The magnetization curve of the spin-½ Heisenberg kagome strip

Each cell n ∈ ℤ has spins aₙ, bₙ, cₙ, dₙ and fₙ of length ½ (ħ = 1), and

H = H₀ − h Sᶻ_total, with H₀ = Σₙ [aₙ·cₙ + bₙ·cₙ + cₙ·dₙ + cₙ·fₙ + aₙ·dₙ + bₙ·fₙ + 2 (dₙ·aₙ₊₁ + fₙ·bₙ₊₁)].

Bound M, the ground state's Sᶻ per cell, for h ≥ 0.

Bounds on energies, M and h are rounded outwards (lower ones down, upper ones up). Widths come from the printed bounds.

Let e(h) be the ground-state energy per cell. At h = 2.1, the translates of

K = a₁·c₁ + b₁·c₁ + c₁·d₁ + c₁·f₁ + a₁·d₁ + b₁·f₁ + 2 d₁·a₂ + 2 f₁·b₂ − 0.75 aᶻ₁ − 1.35 aᶻ₂ − 0.75 bᶻ₁ − 1.35 bᶻ₂ − 2.1 cᶻ₁ − 2.1 dᶻ₁ − 2.1 fᶻ₁

add up to H. The lowest sectors of K begin at −4.291 for total Sᶻ = −½ (35 states), −4.659 for ½ (35), −4.7451 for 3/2 (21) and −3.806 for 5/2 (7). So e(2.1) ≥ −4.746.

Below, L ≤ e comes in the same way from clusters of up to ten spins, with the best added operator that cancels between translates. These are separate certificates, which are not printed, and L(2.1) = −4.443 improves on the bound from K. A matrix-product state with ⟨H₀⟩ ≤ ε and magnetization m (both rounded safely) gives e ≤ U = ε − hm, rounded up. Reversing all spins shows that M ≥ 0 for h > 0. A ground state at h is a trial state at h′, so (h′ − h)M ≤ U(h) − L(h′), and the best h′ on each side gives the last column. A cluster certificate proves M = 2.5 for h > 3.501.

h | ε | m | U | L | proved M
0 | −3.5515 | 0 | −3.5515 | −3.675 | within ±0.30
0.3 | −3.5332 | 0.1197 | −3.5691 | −3.679 | 0 to 0.46
0.6 | −3.4612 | 0.2756 | −3.6265 | −3.726 | 0 to 0.55
0.9 | −3.3067 | 0.5 | −3.7567 | −3.841 | 0.12 to 0.58
1.2 | −3.3067 | 0.5 | −3.9067 | −3.983 | 0.30 to 0.60
1.5 | −3.3067 | 0.5 | −4.0567 | −4.13 | 0.36 to 0.65
1.8 | −3.3067 | 0.5 | −4.2067 | −4.279 | 0.40 to 0.79
2.1 | −3.0439 | 0.6266 | −4.3597 | −4.443 | 0.43 to 1.14
2.4 | −2.223 | 0.9956 | −4.6124 | −4.701 | 0.56 to 1.48
2.7 | −1.6178 | 1.2331 | −4.9471 | −5.06001 | 0.84 to 1.68
3 | −0.8913 | 1.4878 | −5.3547 | −5.50001 | 1.08 to 1.91
3.3 | 0.1431 | 1.8145 | −5.8447 | −5.95001 | 1.30 to 2.19
3.6 | 2.5 | 2.5 | −6.5 | −6.5 | 2.5

The trial states stay at m ≈ 1/2 (1/5 of saturation) from h = 0.9 to 1.8, but with U − L up to 0.0843 there, M is held only loosely. The trial state at h = 0.9 has, averaged over n, ⟨aᶻₙ⟩ = 0.023, ⟨bᶻₙ⟩ = 0.023, ⟨cᶻₙ⟩ = 0.408, ⟨dᶻₙ⟩ = 0.023, ⟨fᶻₙ⟩ = 0.023, ⟨aₙ·cₙ⟩ = −0.106, ⟨bₙ·cₙ⟩ = −0.106, ⟨cₙ·dₙ⟩ = −0.106, ⟨cₙ·fₙ⟩ = −0.106, ⟨aₙ·dₙ⟩ = −0.082, ⟨bₙ·fₙ⟩ = −0.082, ⟨dₙ·aₙ₊₁⟩ = −0.680 and ⟨fₙ·bₙ₊₁⟩ = −0.680.

At h = 1.5, the rows 0.6 and 2.1 give (−3.726 + 4.0567)/0.9 ≤ M ≤ (−4.0567 + 4.443)/0.6. That interval depends on the cluster (a run of sites in the order a₁, b₁, c₁, d₁, f₁, a₂, …) as follows. The row a₁…b₂ beats the −4.746 of K on the same cluster, because K has only simple weights and no other added operator.

best of up to three clusters of each length, by the sum of both L | L(0.6) | L(2.1) | M(1.5) | width, as a part of saturation | time
a₁…b₂ | −4.038 | −4.734 | 0.02 to 1.13 | 44% | 0.3 s
a₁…c₂ | −3.793 | −4.73 | 0.29 to 1.13 | 34% | 0.5 s
c₁…a₃ | −3.773 | −4.588 | 0.31 to 0.89 | 23% | 2 s
first table (up to 10 spins) | −3.726 | −4.443 | 0.36 to 0.65 | 12% | 6 s

The rounded table can't prove an exactly flat plateau, but it limits how wide one can be. A state of magnetization M has ⟨H₀⟩ ≥ L + hM for every row of the first table. To be a ground state it must lie at or below every trial energy, which is possible only between the fields listed here for chosen values of M, and in any case not beyond the saturation bound 3.501.

M | ⟨H₀⟩ ≥ | lowest h | highest h
1/2 | −3.379 | (−3.379 + 3.5332)/(0.5 − 0.1197) ≥ 0.40 | (−2.223 + 3.379)/(0.9956 − 0.5) ≤ 2.34
3/2 | −1.00001 | (−1.00001 + 2.223)/(1.5 − 0.9956) ≥ 2.42 | (2.5 + 1.00001)/(2.5 − 1.5) ≤ 3.51